Rydberg blockade on a king's graph with vacancies (13 atoms), at detuning Δ = 1.5

13 atoms sit on a square grid of spacing 1 (dots are empty):
  .  1  2  3
  4  5  .  6
  7  8  .  9
 10 11 12 13
A radius of 1.6 blockades 24 pairs: 1–2, 1–4, 1–5, 2–3, 2–5, 2–6, 3–6, 4–5, 4–7, 4–8, 5–7, 5–8, 6–9, 7–8, 7–10, 7–11, 8–10, 8–11, 8–12, 9–12, 9–13, 10–11, 11–12, 12–13. No such pair may be doubly excited. In units of half the Rabi frequency, H = −Σ σˣᵢ − Δk on the allowed configurations, where k counts excited atoms and Δ = 1.5. Bound the lowest energy E₀.

Bounds, including those on Hψ/ψ, ⟨k⟩ and the cliques' levels, are rounded outwards (lower ones down, upper ones up). Widths come from the printed bounds.

Keeping the blockade only inside the cliques {1,4,5}, {2,3,6}, {7,8,10,11}, {9,12,13} enlarges the space, which can only lower the energy. Each clique is then a superatom whose drive grows as √size, with lowest level −(1.5 + √(2.25 + 4×4))/2 > −2.887 and −(1.5 + √(2.25 + 4×3))/2 > −2.638, so E₀ ≥ −2.887 − 3×2.638 = −10.801.

Off-diagonal elements are ≤ 0, so E₀ ≥ min Hψ/ψ for any ψ > 0 (Barta). The N(k) configurations with k excitations leave at most F(k) atoms free to be excited. Take ψ = 0.85ᵏ. Then Hψ/ψ (last column) is lowest for an excited set that leaves the most free:
k | N | such a set | its free atoms | F | −k/0.85 − 1.5k − 0.85F ≥
0 | 1 | {} | {1…13} | 13 | −11.05
1 | 13 | {3} | {1,4,5,7…13} | 10 | −11.18
2 | 54 | {1,3} | {7…13} | 7 | −11.31
3 | 82 | {1,3,9} | {7,8,10,11} | 4 | −11.43
4 | 37 | {1,3,7,9} | {} | 0 | −10.71
So this ψ gives E₀ ≥ −11.43. From above, ψ = 0.95ᵏ weights the rows by N×0.9025ᵏ ≈ 1, 11.7, 44.0, 60.3, 24.5. The unrounded weights give ⟨k⟩ ≥ 2.675, so E₀ ≤ −(1.5 + 2/0.95)⟨k⟩ ≤ −9.64.

Now let ψ be any function of k. Barta gives E₀ ≥ −11.19 if every ratio r(k) = ψ(k+1)/ψ(k) has F(k)r(k) ≤ 11.19 − 1.5k − k/r(k−1). Rounding each down:
  r(0) = 11.19/13 → 0.86
  r(1) = (11.19 − 1.5 − 1/0.86)/10 → 0.852
  r(2) = (11.19 − 3 − 2/0.852)/7 → 0.834
  r(3) = (11.19 − 4.5 − 3/0.834)/4 → 0.773
and finally 11.19 − 6 − 4/0.773 ≈ 0.015 ≥ 0. This is a tridiagonal eigenproblem with squared off-diagonals (k+1)F(k) = 13, 20, 21, 16. Rayleigh's upper bound replaces F(k) by its mean (k+1)N(k+1)/N(k), giving 13, 2²×54/13 ≈ 16.6, 3²×82/54 ≈ 13.7, 4²×37/82 ≈ 7.22.

Or each excited atom brings its own factor:
atoms | neighbours | factor | true occupation ≈
3 | 3: {2,6} | 0.89 | 0.46
13 | 13: {9,12} | 0.88 | 0.40
1 | 1: {2,4,5} | 0.96 | 0.34
6 | 6: {2,3,9} | 0.89 | 0.19
9 | 9: {6,12,13} | 0.88 | 0.17
10 | 10: {7,8,11} | 0.8 | 0.38
2 | 2: {1,3,5,6} | 0.84 | 0.06
4 | 4: {1,5,7,8} | 0.83 | 0.21
11 | 11: {7,8,10,12} | 0.8 | 0.18
12 | 12: {8,9,11,13} | 0.88 | 0.13
5 | 5: {1,2,4,7,8} | 0.78 | 0.13
7 | 7: {4,5,8,10,11} | 0.68 | 0.08
8 | 8: {4,5,7,10,11,12} | 0.68 | 0.05
Of the 187 configurations, none is worse than the first of these three:
  {3,5,10} excited, {9,12,13} free: −4.5 − 1/0.89 − 1/0.78 − 1/0.8 − 3×0.88 ≥ −10.796
  {3} excited, {1,4,5,7…13} free: −1.5 − 1/0.89 − 0.96 − 0.83 − 0.78 − 2×0.68 − 3×0.88 − 2×0.8 ≥ −10.794
  {5,6,11,13} excited, none free: −6 − 1/0.78 − 1/0.89 − 1/0.8 − 1/0.88 ≥ −10.793
So E₀ ≥ −10.796, against −11.43 with one factor.

Barta's and Rayleigh's bounds, each optimized separately, with parameters counted after symmetry and widths relative to the 3.9749 that driving provably gains below −6:
  ψ(k), from the two tridiagonal eigenvalues (4 parameters): [−11.1841, −9.6791], 38%
  a factor per excited atom (13 parameters): [−10.7835, −9.9139], 22%
  × a function of k (16 parameters): [−10.6898, −9.9193], 19%
  × a factor per free atom (26 parameters): [−10.1467, −9.9714], 4.4%
  × pair factors at distance 2 in the blockade graph (42 parameters): [−10.1261, −9.9720], 3.9%
  eigenvector (all 187 configurations): [−9.9750, −9.9749]

Elsewhere ψ(k) gives [−2.80, −2.64] at Δ = −4, [−7.46, −6.39] at Δ = 0, [−12.65, −11.08] at Δ = 2 and [−80.79, −80.36] at Δ = 20. For large Δ the ends approach −4Δ − 16/Δ and −4Δ − 7.22/Δ.